Completing the square for LiH₆⁸⁺ as a pentagonal bipyramid

Nuclei 1–5 (charge 1) are at height z = 0, 1.02 from the z axis, at azimuths 0°, 72°, …, 288°; nucleus 6 (charge 1) is at (0,0,0.72); nucleus 7 (charge 3) is at (0,0,−0.72). They are held fixed. An electron in ℝ³, at distances r₁, …, r₇ from them, has H = −½Δ − 1/r₁ − … − 1/r₆ − 3/r₇ in atomic units. We bound its ground energy E from below by an inequality that holds point by point.

Bounds are rounded outwards (lower ones down, upper ones up). Gaps, and the percentages of them closed, come from the printed numbers.

For any real vector field F, ‖∇ψ + Fψ‖² ≥ 0 shows that E is at least the infimum of W = V + ½div F − ½|F|², V being H's potential. With unit vectors uᵢ pointing away from the nuclei, div uᵢ = 2/rᵢ. So F = u₁ + u₂ + u₃ + u₄ + u₅ + u₆ + 3u₇ cancels V exactly, but reaches |F| = 9 far away and proves only E ≥ −40.5.

The point group C₅v makes the sites within {1–5} equivalent. The distances are
site | to 1 | to 2 | to 3 | to 4 | to 5 | to 6 | to 7
1 | 0 | 1.20 | 1.94 | 1.94 | 1.20 | 1.25 | 1.25
6 | 1.25 | 1.25 | 1.25 | 1.25 | 1.25 | 0 | 1.44
7 | 1.25 | 1.25 | 1.25 | 1.25 | 1.25 | 1.44 | 0

Keep those cusps but let F = Σ fᵢuᵢ weaken with tᵢ = rᵢ/(rᵢ + 1.2). Then V + ½div F = Σ [(fᵢ − Zᵢ)/rᵢ + ½uᵢ·∇fᵢ], Zᵢ being the charges. Tuning the coefficients, and then searching among round ones nearby, gives
f₁ = 1 − 3.6t₁ − 5.1t₁² + 1.4t₁(t₂+t₅) + 0.5t₁(t₃+t₄) + 0.6t₁t₆ − 0.4t₁t₇,
f₆ = 1 − 0.3t₆ + 1.9t₆² + 1.2t₆(t₁+t₂+t₃+t₄+t₅) + 3.2t₆t₇,
f₇ = 3 + 1.1t₇ + 2.5t₇² + 1.2t₇(t₁+t₂+t₃+t₄+t₅) − 1.8t₇t₆,
and the others by symmetry. Far away every t is 1, so Σ fᵢ = 5×(−3.7) + 11.8 + 10.8 = 4.1 and W = −8.405. At some nearer points, in floating point, with W from the two rounded columns before it:
point | all tᵢ | all fᵢ | V + ½div F | ½F² | W
centroid | 0.46 0.46 0.46 0.46 0.46 0.38 0.38 | −0.89 −0.89 −0.89 −0.89 −0.89 2.64 4.54 | −7.219 | 1.817 | −9.036
midway 1–2 | 0.33 0.33 0.56 0.61 0.56 0.48 0.48 | −0.13 −0.13 −1.54 −1.85 −1.54 3.38 5.05 | −6.592 | 2.918 | −9.510
midway 1–7 | 0.34 0.47 0.56 0.56 0.47 0.50 0.34 | −0.14 −0.89 −1.47 −1.47 −0.89 3.30 4.34 | −6.539 | 2.687 | −9.226
midway 1–6 | 0.34 0.47 0.56 0.56 0.47 0.34 0.50 | −0.19 −0.97 −1.56 −1.56 −0.97 2.65 5.29 | −6.353 | 2.591 | −8.944
midway 1–3 | 0.45 0.37 0.45 0.52 0.52 0.40 0.40 | −0.82 −0.35 −0.82 −1.28 −1.28 2.77 4.64 | −7.231 | 2.014 | −9.245
At a nucleus W stays finite, but can depend on the direction of approach: −8.22 ± 1.17 at 1, −7.07 ± 2.35 at 6 and −9.40 ± 0.02 at 7. The lowest value that a search finds is −9.545, at the distances 0.62, 1.5, 1.9, 1.5, 0.61, 1.1, 1.2 from the nuclei. Points prove nothing between them, so interval arithmetic covers space, up to symmetry, with about 100000 boxes, and proves W ≥ −9.55 in all of them and beyond. Hence E ≥ −9.55.

W is concave in the coefficients, so tuning them is a convex problem. The proved floors below come from unrounded coefficients, tuned with a penalty on their size and a margin far away to spare boxes; the last column is the optimum without those, on sample points and uncertified. If ten million boxes give no proof, the penalty is raised, and the table counts only the last try. Gaps are measured from the top of −9.346 ≤ E ≤ −9.319, which 17 Sturmian shells give in 2.4 s.
terms in fᵢ | coefficients | E ≥ | gap/(−E) | boxes | time | optimum
tᵢ | 3 | −12.2 | 31% | 2000 | 0.9 s | −12.1
up to tᵢ² | 6 | −11.5 | 23% | 3000 | 0.9 s | −11.3
up to tᵢ⁴ | 12 | −9.7 | 4.1% | 100000 | 1.1 s | −9.69
up to tᵢ², tᵢtⱼ | 14 | −9.52 | 2.2% | 400000 | 5.1 s | −9.51
up to tᵢ³, tᵢtⱼ | 17 | −9.45 | 1.4% | 500000 | 6.9 s | −9.44
up to tᵢ⁴, tᵢtⱼ, tᵢ²tⱼ, tᵢtⱼ² | 36 | −9.356 | 0.40% | 4000000 | 46 s | −9.344

From the optimum −11.3, two more powers of tᵢ close 81% of the gap, and the products tᵢtⱼ instead close 90%. Leaving out one product and its symmetric partners widens the fourth row's optimal gap by under a fifth for t₁t₂ (1.20 apart), t₁t₃ (1.94 apart), t₁t₆ (1.25 apart), t₁t₇ (1.25 apart) or t₆t₇ (1.44 apart).